Two-mode Dicke model of 4 qubits with a direct dipole coupling

N = 4 qubits with Pauli matrices X, Y, Z couple to two untruncated modes through q = a + a†, q′ = b + b† and y = ΣXᵢ/√N. In units of a's quantum,
H = a†a + 2.25b†b + 0.5ΣZᵢ + 0.5qy + 0.2q′y + 0.25y².
Enclose the ground energy E over all spin sectors, and ⟨q²⟩.

Bounds and percentage ranges are rounded outwards (lower ends down, upper ends up), and product states' energies are rounded up. Gaps and percentage errors come from the printed numbers.

With |A|² = A†A, a†a = |a − a†|²/4 + q²/4 − 1/2, so the commuting coordinates x = (q, q′, y) have the potential xᵀKx/4, with K = [1, 0, 1; 0, 2.25, 0.4; 1, 0.4, 1]. The qubits' splitting is Δ = 1. If their total spin were an oscillator (Holstein–Primakoff), the squared frequencies would be the eigenvalues of diag(1, 2.25, 1)(K + diag(0, 0, 1)), so z³ − 8.0625z² + 15.8275z − 4.7025 = 0 and z ≈ 0.360, 2.52, 5.18. The unrounded roots estimate E as (Σ√z − 4.25)/2 − 2 ≈ −1.893054. A product state with ⟨X⟩ = 0, and each mode in its best Gaussian state, gives E ≤ −1.7500. Ritz's method on 16605 permutation-symmetric states about it gives E ≤ −1.8937, a gain of C ≈ 0.144.

From below, subtract |A|²/4 for one operator A on each mode and each qubit, as if the ground state were a Gaussian in x.
For a: A = (a − a†) + 0.889q − 0.016q′ + 0.479y. Its commutator leaves (0.889 − 1)/2 = −0.0555.
For b: A = 1.5(b − b†) − 0.024q + 1.495q′ + 0.177y. Its commutator leaves (2.2425 − 2.25)/2 = −0.00375.
For a qubit: A = −icY + 0.934(X − y/√4) + (0.455q + 0.112q′ + 1.268y)/√4. Its own X has the weight 0.934 + (1.268 − 0.934)/4 = 1.0175, so c = 1/1.0175 ≈ 0.98280 makes the commutator supply 0.5Z. In the sum over the group, Σ(X − y/√N)² = N − y² and its cross terms cancel, so the group costs 4(c² + 0.934²)/4 ≤ 1.8383.
Let W's rows be the linear forms in x that end each A. What is left of K is
K + diag(0, 0, 0.934²) − WᵀW = [0.002078, −0.000856, 0.001477; −0.000856, 0.002175, 0.001033; 0.001477, 0.001033, 0.003762].
That is positive semidefinite, with the nonzero pivots 0.0021, 0.0018, 0.0012, so E ≥ −0.0555 − 0.00375 − 1.8383 = −1.89755.

With more digits, and with parts of W left out:
restriction | lower bound | gap/C | time
no x in the modes' A (adiabatic) | −3.413 | 11 | 10 ms
W diagonal | −2.567 | 4.7 | 10 ms
no q or q′ in the qubits' A | −2.019 | 0.87 | 10 ms
no y in the modes' A | −1.979 | 0.59 | 20 ms
no restriction | −1.8959 | 0.015 | 20 ms
The oscillator estimate is too high by 0.44% to 2.0% of C.

Re-optimized squares give H + 0.05q² ≥ −1.832 and H − 0.05q² ≥ −1.9754. Subtracting E ≤ −1.8937 and dividing shows 1.234 ≤ ⟨q²⟩ ≤ 1.634 in the ground state, where a's vacuum has 1.

With one thing changed, and C taken afresh in each row:
change | product state's ⟨X⟩ | its energy | oscillator estimate | E | gap/C
mode–qubit couplings × 0.25 | 0 | −1.75000 | −1.79801 | [−1.79314, −1.79273] | 0.0096
× 0.5 | 0 | −1.75000 | −1.81403 | [−1.81037, −1.80982] | 0.0092
× 0.75 | 0 | −1.75000 | −1.84348 | [−1.84214, −1.84123] | 0.010
× 1.5 | 0.798 | −2.012 | unstable | [−2.277, −2.196] | 0.44
× 2 | 0.959 | −3.567 | unstable | [−3.732, −3.592] | 5.6
each N × 4 | 0 | −7.75000 | −7.89305 | [−7.89371, −7.89320] | 0.0036
each N × 20 | 0 | −39.750000 | −39.893054 | [−39.893185, −39.893084] | 7.1e-4